Density-matrix bounds for PCl₂⁺ as the orbital space grows

The model geometry is C2v, with these bond lengths in Å: each P–Cl 1.96. Angle: Cl1–P–Cl2 106°. H(M) is the Coulomb Hamiltonian of 10 electrons in the 5 highest filled orbitals of restricted Hartree–Fock/def2-SVP and the first M − 5 of their MP2 natural virtual orbitals, with 19 inner orbitals (9 a₁, 1 a₂, 2 b₁, 7 b₂) kept full. This finite model is defined by its integrals in double precision, and its lower bounds say nothing about the continuum.

Orbitals (C2v labels; main atomic weights; outer means beyond the valence shells):
1 (a₁): in-plane π(P–Cl); Cl 3p 69%, P 3p 24%
2 (b₁): π(P–Cl); Cl 3p 78%, P 3p 21%
3 (a₂): nonbonding π; Cl 3p 99%
4 (b₂): nonbonding; Cl 3p 99%
5 (a₁): in-plane π*(P–Cl); Cl 3p 57%, P 3p 24%
6 (b₁): π*(P–Cl); P 3p 74%, Cl 3p 21%
7 (a₁): σ*(P–Cl); P 3p 35%, Cl 3p 30%, non-valence 20%
8 (b₂): σ*(P–Cl); P 3p 57%, Cl 3p 22%, non-valence 16%
9 (a₁): outer Cl d

E(M) is its lowest singlet eigenvalue, in millihartree (mEh) from the Hartree–Fock determinant Φ, at −1259.0370 hartree. How tight are the lower bounds at M = 6, 7, 8 and 9, and does a bound for one space hold in the next?

Energy bounds are rounded outwards (lower ones down, upper ones up), and the tabulated MP2, CCSD and CCSD(T) energies towards E. The gaps and percentages that follow come from the printed numbers, and are rounded up where marked ≤.

⟨H⟩ is linear in the one- and two-electron density matrices (the moments), so its minimum under conditions that every state obeys is a lower bound, here certified in interval arithmetic. The minimizing moments are called the optimum. With annihilators a, occupations n = a†a and their total N, ⟨B†B⟩ ≥ 0 for any linear combination B of monomials aa (D), a†a† (Q) or a†a (G). For aaa (T1) or a†aa (T2), the three-electron terms cancel in ⟨B†B + BB†⟩ ≥ 0. The moments are spin-invariant, and obey the sum rules ⟨X(N − 10)⟩ = ⟨XS_z⟩ = 0 for X = 1 or a†a.

The MP2 occupations of orbitals 6 to 9 are 0.028, 0.015, 0.012, 0.0090. Full CI gives the trial states Ψ, which are numerically exact.
M | determinants | totally symmetric singlet functions | distinct moments | E ≤
6 | C(6,5)² = 36 | 8 | 117 | −9.0424
7 | C(7,5)² = 441 | 59 | 203 | −21.6925
8 | C(8,5)² = 3,136 | 318 | 319 | −32.9816
9 | C(9,5)² = 15,876 | 1,380 | 498 | −41.936

Lower bounds, each with its gap over the correlation energy −E(M) and its seconds:
M | DQ | DQG | DQG+T1 | DQG+T1+T2
6 | −9.0425 (≤ 0.0012%, 0.02) | −9.0425 (≤ 0.0012%, 0.03) | −9.0425 (≤ 0.0012%, 0.05) | −9.0425 (≤ 0.0012%, 0.2)
7 | −57.2 (164%, 0.03) | −22.375 (3.1%, 0.06) | −22.276 (2.7%, 0.1) | −21.7156 (0.11%, 0.6)
8 | −162.7 (393%, 0.05) | −37.07 (12%, 0.09) | −34.813 (5.6%, 0.2) | −33.1428 (0.49%, 1.3)
9 | −267 (537%, 0.09) | −51.23 (22%, 0.2) | −45.66 (8.9%, 0.4) | −42.239 (0.72%, 3.4)
At M = 6 there are only two holes, for which Q is exact.

At M = 7 (moments are uncertified), the DQG optimum violates T2, for example on orbitals 3 [nonbonding π], 4 [nonbonding], 6 [π*(P–Cl)] and 7 [σ*(P–Cl)]. Take B₁ = a†₃↓a₇↑a₃↑ and B₂ = a†₄↓a₆↑a₃↑ (braces are anticommutators).
rounded mean of | Ψ | DQG
{B₁†, B₁} = n₃↑(1−n₃↓)n₇↑ + (1−n₃↑)n₃↓(1−n₇↑) = n₃↓ − n₃↑n₃↓ + n₃↑n₇↑ − n₃↓n₇↑ | 0.00279 | 0.00247
{B₂†, B₂} = n₃↑(1−n₄↓)n₆↑ + (1−n₃↑)n₄↓(1−n₆↑) | 0.00017 | 0.00017
{B₁†, B₂} = −[n₃↑ + (1−n₃↑)]a†₄↓a†₇↑a₆↑a₃↓ = −a†₄↓a†₇↑a₆↑a₃↓ | 0.00044 | 0.00089
In the last column the cross term's size exceeds the Cauchy–Schwarz limit √(0.00247×0.00017) = 0.00065. For B = B₁ − 2B₂, ⟨B†B + BB†⟩ = 0.00247 + 4×0.00017 − 4×0.00089 = −0.00041, against 0.00171 in Ψ. Alone, this 2×2 block gives E ≥ −22.371, closing 0.6% of the gap.

At M = 8, the DQG optimum violates T1, for example on orbitals 1 [in-plane π(P–Cl)], 5 [in-plane π*(P–Cl)] and 8 [σ*(P–Cl)]. For B = a₈↑a₅↑a₁↑, {B†, B} = n₁↑n₅↑n₈↑ + (1−n₁↑)(1−n₅↑)(1−n₈↑) = 1 − n₁↑ − n₅↑ − n₈↑ + n₁↑n₅↑ + n₁↑n₈↑ + n₅↑n₈↑ has the mean 0.0006 in Ψ, but −0.0013 in that optimum. Alone, this inequality gives E ≥ −36.97, closing 2.4% of the gap.

At M = 8, the DQG optimum violates T2, for example on orbitals 5 [in-plane π*(P–Cl)] and 7, 8 [σ*(P–Cl)]. For B = a†₇↓a₈↑a₅↑, {B†, B} = n₅↑(1−n₇↓)n₈↑ + (1−n₅↑)n₇↓(1−n₈↑) = n₇↓ − n₅↑n₇↓ + n₅↑n₈↑ − n₇↓n₈↑ has the mean 0.001 in Ψ, but −0.002 in that optimum. Alone, this inequality gives E ≥ −36.87, closing 4.9% of the gap.

At M = 9, the DQG optimum violates T1, for example on orbitals 1 [in-plane π(P–Cl)], 2 [π(P–Cl)], 3 [nonbonding π], 6 [π*(P–Cl)] and 7 [σ*(P–Cl)]. Take B₁ = a₃↑a₂↑a₁↓ and B₂ = a₇↓a₆↑a₃↑.
rounded mean of | Ψ | DQG
{B₁†, B₁} = n₁↓n₂↑n₃↑ + (1−n₁↓)(1−n₂↑)(1−n₃↑) = 1 − n₁↓ − n₂↑ − n₃↑ + n₁↓n₂↑ + n₁↓n₃↑ + n₂↑n₃↑ | 0.9768 | 0.9756
{B₂†, B₂} = n₃↑n₆↑n₇↓ + (1−n₃↑)(1−n₆↑)(1−n₇↓) | 0.0014 | −0.0002
{B₁†, B₂} = [n₃↑ + (1−n₃↑)]a†₁↓a†₂↑a₇↓a₆↑ = a†₁↓a†₂↑a₇↓a₆↑ | 0.0282 | 0.0369
The last column's −0.0002 for B₂ is already impossible, and the cross term makes it worse. For B = B₁ − 16B₂, ⟨B†B + BB†⟩ = 0.9756 − 256×0.0002 − 32×0.0369 = −0.2564, against 0.4328 in Ψ. Alone, this 2×2 block gives E ≥ −51.19, closing 0.4% of the gap.

The best bounds enclose the fall in E at each step. The last two columns name the first trial state that lies below the smaller space's lower bound.
step | at least | at most | undercuts DQG | undercuts DQ
6 → 7 | −9.0425 − (−21.6925) = 12.65 | −9.0424 − (−21.7156) = 12.6732 | M = 7 | M = 7
7 → 8 | −21.7156 − (−32.9816) = 11.266 | −21.6925 − (−33.1428) = 11.4503 | M = 8 | none here
8 → 9 | −33.1428 − (−41.936) = 8.7932 | −32.9816 − (−42.239) = 9.2574 | M = 9 | none here
So a bound does not carry over: the best one for M = 6, 7 or 8 is provably false in the next space.

Floating-point approximations, and the side of E(M) on which the bounds put them:
M | MP2 | CCSD | CCSD(T)
6 | −6.5 above | −9.0424 undecided | −9.0424 undecided
7 | −16.2 above | −20.73 above | −21.49 above
8 | −25.0 above | −31.31 above | −32.78 above
9 | −32.5 above | −40.22 above | −41.69 above
With all 30 virtual orbitals, MP2 gives −158.5.